Bounds on ground-state correlations in the attractive Hubbard model on the square lattice at n = 1

Spin-½ electrons move on an infinite two-dimensional lattice. The bond vectors, in the lattice basis, are (1,0), (0,1). Each site has four bonds.

  H = −Σ_bonds t T_ij + Σ_sites (U/2) q_i²,

with T_ij = Σ_σ (c†_iσ c_jσ + h.c.) and q_i = n_i − 1. Here t = 1 and U = −6. There is n = 1 electron per site, and e is the ground-state energy per site. What can be proved about ⟨q(00)²⟩ and ⟨T(00,01)⟩ and about other local means, in any ground state averaged over the translations and point symmetries of H? Sites are named by position, so 10 is the site at (1,0).

Bounds and proved ranges are rounded outwards (lower ends down, upper ends up), and a tiny safety margin can shift even round values. Percentages and ratios come from the printed numbers.

Averaging also over spin rotations and the particle–hole symmetry changes none of the means bounded here. The state's expectation values (moments) have the given density, and obey four more kinds of constraint. Minimizing and maximizing a mean over all symmetric moments that do so is a semidefinite program, whose dual certifies the range.

Positivity: ⟨O†O⟩ ≥ 0 for every O on one bond, and for all linear combinations of the following. Operators are taken from windows: those of radius 0 to 3, counted in bonds, around the site 00 hold 1, 5, 13 and 25 sites. The largest supplies c_i; b_i. That of radius 2 supplies S_i; {n_i, n_i²}; c_i c_i; c†_i c_j; c_i c_j; q_i c_j; S_i c_j; c†_i c_j c_j; S_i S_j; S_i b_j. Here a pair i, j is a bond; b_iσ = (2n_i,−σ − 1)c_iσ; S is the spin. Adjoints and all spin components are included. Positivity is also imposed for all O on the sites 00 01 10 11. These involve 598 moments and give e ≥ −3.766.

Energy: a ground state lies below every trial state. Uncorrelated sites, filled at random so as to minimize just the on-site terms, have energy −3. A BCS state (on-site pair amplitudes up to 0.41) gives e ≤ −3.592. Separate strips holding 7/8 of the bonds, in matrix-product states of bond dimension 120, give e ≤ −3.582. So the moments' energy is held below −3.592.

Stationarity: ⟨[H, O]⟩ = 0 for every number-conserving O. A search among O of low degree gave three independent equations with no new moments, raising the bound to −3.758. An example follows. We write P_ij = c†_i↑ c†_i↓ c_j↓ c_j↑ + h.c., X_ij = Σ_σ (c†_iσ c_jσ + h.c.)(n_i,−σ − ½), Y_ij = Σ_σ (c†_iσ c_jσ + h.c.)(n_i,−σ − n_j,−σ)², S_ij = ½ c†_i σ c_j + h.c. (σ being the Pauli matrices) and R_kij = c†_k↑ c†_k↓ (c_i↓ c_j↑ + c_j↓ c_i↑) + h.c.
O = Σ_σ (n_i,−σ − ½) c†_iσ c_jσ − h.c., with i = 20, j = 10, gives after merging equivalent terms
  −1 + 2⟨q(10)²⟩ − ⟨q(10) q(20)⟩ + 4⟨S(10)·S(20)⟩ + 2⟨P(10,20)⟩ − 3⟨Y(10,20)⟩ + 2⟨X(10,21)⟩ + ⟨X(00,20)⟩ − ⟨q(20) T(10,21)⟩ + 4⟨S(20)·S(10,21)⟩ + 2⟨R(20,10,21)⟩ − 0.5⟨q(20) T(10,30)⟩ + 2⟨S(20)·S(10,30)⟩ + ⟨R(20,10,30)⟩ = 0.
Without stationarity, the moments found at the lowest and highest ⟨q(00)²⟩ make it −0.98 and 1.32.

Stability: the state is a ground state of H − μN for some chemical potential μ, so ⟨O†[H − μN, O]⟩ ≥ 0. This is imposed for linear combinations of one-site operators from the window of radius 2. Particle–hole symmetry allows μ = 0, so they may add or remove particles. For Hermitian O it is the sum rule ⟨[O, [H, O]]⟩ ≥ 0:
  O = q(00) gives 4⟨T(00,01)⟩ ≥ 0.

The table has the proved ranges as constraints are added, and then as some are weakened again.
constraints | ⟨q(00)²⟩ | ⟨T(00,01)⟩ | seconds
single bonds and energy | 0.177 to 0.995 | 0.304 to 2.000 | <0.1
positivity and energy | 0.653 to 0.946 | 0.377 to 0.816 | 7
+ stationarity | 0.684 to 0.894 | 0.455 to 0.769 | 7
+ stability | 0.685 to 0.894 | 0.455 to 0.769 | 7
no energy ceiling | 0.627 to 1.000 | −0.001 to 0.785 | 6
no energy ceiling and no stability | 0.000 to 1.000 | −0.788 to 0.789 | 6
For ⟨q(00)²⟩, stationarity narrows the range by 28%. With no ceiling it is 1.8 times as wide, and there stability cuts 63% of the range. For ⟨T(00,01)⟩, stationarity narrows the range by 28%. With no ceiling it is 2.5 times as wide, and there stability cuts 50% of the range.

With all constraints, the proved ranges are these, beside uncertified values.
mean | bonds apart | proved range | best trial state
⟨q(00)²⟩ | 0 | 0.685 to 0.894 | 0.842
⟨T(00,01)⟩ | 1 | 0.455 to 0.769 | 0.533
⟨S(00)·S(01)⟩ | 1 | −0.056 to −0.008 | −0.027
⟨S(00)·S(20)⟩ | 2 | −0.084 to 0.087 | −0.0003
⟨S(00)·S(11)⟩ | 2 | −0.073 to 0.035 | −0.002
⟨q(00) q(01)⟩ | 1 | −0.806 to 0.289 | −0.036
⟨q(00) q(20)⟩ | 2 | −0.723 to 0.809 | 0.0003
⟨q(00) q(11)⟩ | 2 | −0.655 to 0.794 | 0.002
⟨P(00,01)⟩ | 1 | −0.183 to 0.524 | 0.378

The sign of the spin correlation is antiferromagnetic for ⟨S(00)·S(01)⟩, and left open for ⟨S(00)·S(20)⟩ and ⟨S(00)·S(11)⟩. The energy itself is known to 28% of the 0.592 gained over the uncorrelated sites: −3.758 ≤ e ≤ −3.592.